Casimir bounds for Fe₁₁Ni as a ring of 12

Sites 1…11 are Fe³⁺ (s = 5/2); site 12 is Ni²⁺ (s = 1). H = Σ J Sᵢ·Sⱼ over 12 bonds (model values, cm⁻¹):
J = 20 on 1–2, 2–3, 3–4, 4–5, 5–6, 6–7, 7–8, 8–9, 9–10, 10–11
J = 16 on 1–12, 11–12
Bound E₀, the lowest of its 1.1×10⁹ energies, by splitting H into solvable pieces.

Bounds, including those in the coupled state's steps, are rounded outwards (lower ones down, upper ones up). Gaps, the slack and its shares come from the printed numbers.

If H is a sum of pieces, E₀ is at least the sum of their lowest eigenvalues. S(A) sums the spins on the sites A, so S(A)² = Σ s(s+1) + 2Σ Sᵢ·Sⱼ. Two such spins of sizes a and b, coupled to c (written a ⊗ b → c), have S(A)·S(B) = [c(c+1) − a(a+1) − b(b+1)]/2. Images are under (1 11)(2 10)(3 9)(4 8)(5 7).

Minimizing each bond, E₀ ≥ −10×20×(5/2)×(5/2 + 1) − 2×16×1×(5/2 + 1) = −1862. That would need S₂·S(1,3) = −2×8.75 = −17.5, below its minimum −15.

A star is a site with some of its neighbours. A linear program shares the couplings among stars:
  20 S₂·S(1,3) ≥ −20×(5/2)×(5 + 1) = −300; likewise S₁₀·S(9,11)
  20 S₄·S(3,5) ≥ −20×(5/2)×(5 + 1) = −300; likewise S₈·S(7,9)
  20 S₆·S(5,7) ≥ −20×(5/2)×(5 + 1) = −300
  16 S₁₂·S(1,11) ≥ −16×1×(5 + 1) = −96
So E₀ ≥ −2×300 − 2×300 − 300 − 96 = −1596.

Any state's mean energy bounds E₀ from above. A collinear state with 2, 4, 6, 8, 10, 12 down satisfies every bond and gives −10×125 − 2×40 = −1330. In a coupled state Sᵢ acts as gᵢS(A) (projection theorem), with g = 1 at first. Joining A to B adds the energy K times the product S(A)·S(B), where K = Σ J gᵢgⱼ over the bonds between them:
  Align S(2,12) to 7/2: g = 2/7 for s = 1 and 5/7 for s = 5/2.
  Align S(9,11) to 5: g = 1/2.
  S(9,11) with S₁₀, 5 ⊗ 5/2 → 5/2: product (8.75 − 30 − 8.75)/2 = −15, K = 2×20×(1/2) = 20, energy −300; g scales by (30 − 15)/8.75 = 12/7 and −5/7.
  S₇ with S(9,10,11), 5/2 ⊗ 5/2 → 5: product (30 − 8.75 − 8.75)/2 = 6.25, K = 0, energy 0; g scales by 1/2 and 1/2.
  S(7,9,10,11) with S₈, 5 ⊗ 5/2 → 5/2: product (8.75 − 30 − 8.75)/2 = −15, K = 20×(1/2) + 20×(3/7) = 130/7, energy −1950/7; g scales by (30 − 15)/8.75 = 12/7 and −5/7.
  S₅ with S(7…11), 5/2 ⊗ 5/2 → 5: product (30 − 8.75 − 8.75)/2 = 6.25, K = 0, energy 0; g scales by 1/2 and 1/2.
  S(5,7…11) with S₆, 5 ⊗ 5/2 → 5/2: product (8.75 − 30 − 8.75)/2 = −15, K = 20×(1/2) + 20×(3/7) = 130/7, energy −1950/7; g scales by (30 − 15)/8.75 = 12/7 and −5/7.
  S₃ with S(5…11), 5/2 ⊗ 5/2 → 5: product (30 − 8.75 − 8.75)/2 = 6.25, K = 0, energy 0; g scales by 1/2 and 1/2.
  S(3,5…11) with S₄, 5 ⊗ 5/2 → 5/2: product (8.75 − 30 − 8.75)/2 = −15, K = 20×(1/2) + 20×(3/7) = 130/7, energy −1950/7; g scales by (30 − 15)/8.75 = 12/7 and −5/7.
  S₁ with S(3…11), 5/2 ⊗ 5/2 → 5: product (30 − 8.75 − 8.75)/2 = 6.25, K = 0, energy 0; g scales by 1/2 and 1/2.
  S(1,3…11) with S(2,12), 5 ⊗ 7/2 → 3/2: product (3.75 − 30 − 15.75)/2 = −21, K = 20×(1/2)×(5/7) + 16×(2/7)×(1/2) + 20×(3/7)×(5/7) + 16×(648/2401)×(2/7) > 16.784, energy < −352.4.
So E₀ ≤ −300 − 3×1950/7 − 352.4 < −1488.1, with S = 3/2.

method | certified E₀ | relative gap to −1542.6
12 bonds | ≥ −1862.0 | 21%
+ 12 stars | ≥ −1596.0 | 3.5%
+ mixtures of S(A)², S(B)², S(A)·S(B) on pairs, ≤ 6 connected sites, stars or bicliques (0.8 s) | ≥ −1596.0 | 3.5%
SDP, ⟨O†O⟩ ≥ 0 for O linear in the spins (36 moments, <0.1 s) | ≥ −1883.9 | 22%
SDP, O quadratic (1167 moments, 5 s) | ≥ −1548.0 | 0.35%
collinear | ≤ −1330.0 | 14%
coupled | ≤ −1488.1 | 3.5%
matrix-product state (80 multiplets kept, S = 3/2, 5 s) | ≤ −1542.6 | 0

Uncertified ⟨Sᵢ·Sⱼ⟩, averaged over images, in the matrix-product state (coupled state in brackets): −7.56 (−7.50) on 1–2, −2.84 (−2.31) on 1–12, −7.10 (−6.96) on 2–3, −7.24 (−6.96) on 3–4, −7.18 (−6.96) on 4–5, −7.21 (−6.96) on 5–6. The last split's slack, −1542.6 + 1596 = 53.4, divides among its pieces by how far their means in that state (from unrounded correlations) exceed their minima:
piece | mean | minimum | share with images
20 S₄·S(3,5) | −288.5 | −300 | 43%
20 S₂·S(1,3) | −293.2 | −300 | 25%
20 S₆·S(5,7) | −288.2 | −300 | 22%
16 S₁₂·S(1,11) | −91.0 | −96 | 9%
Rounding makes the shares total 99%.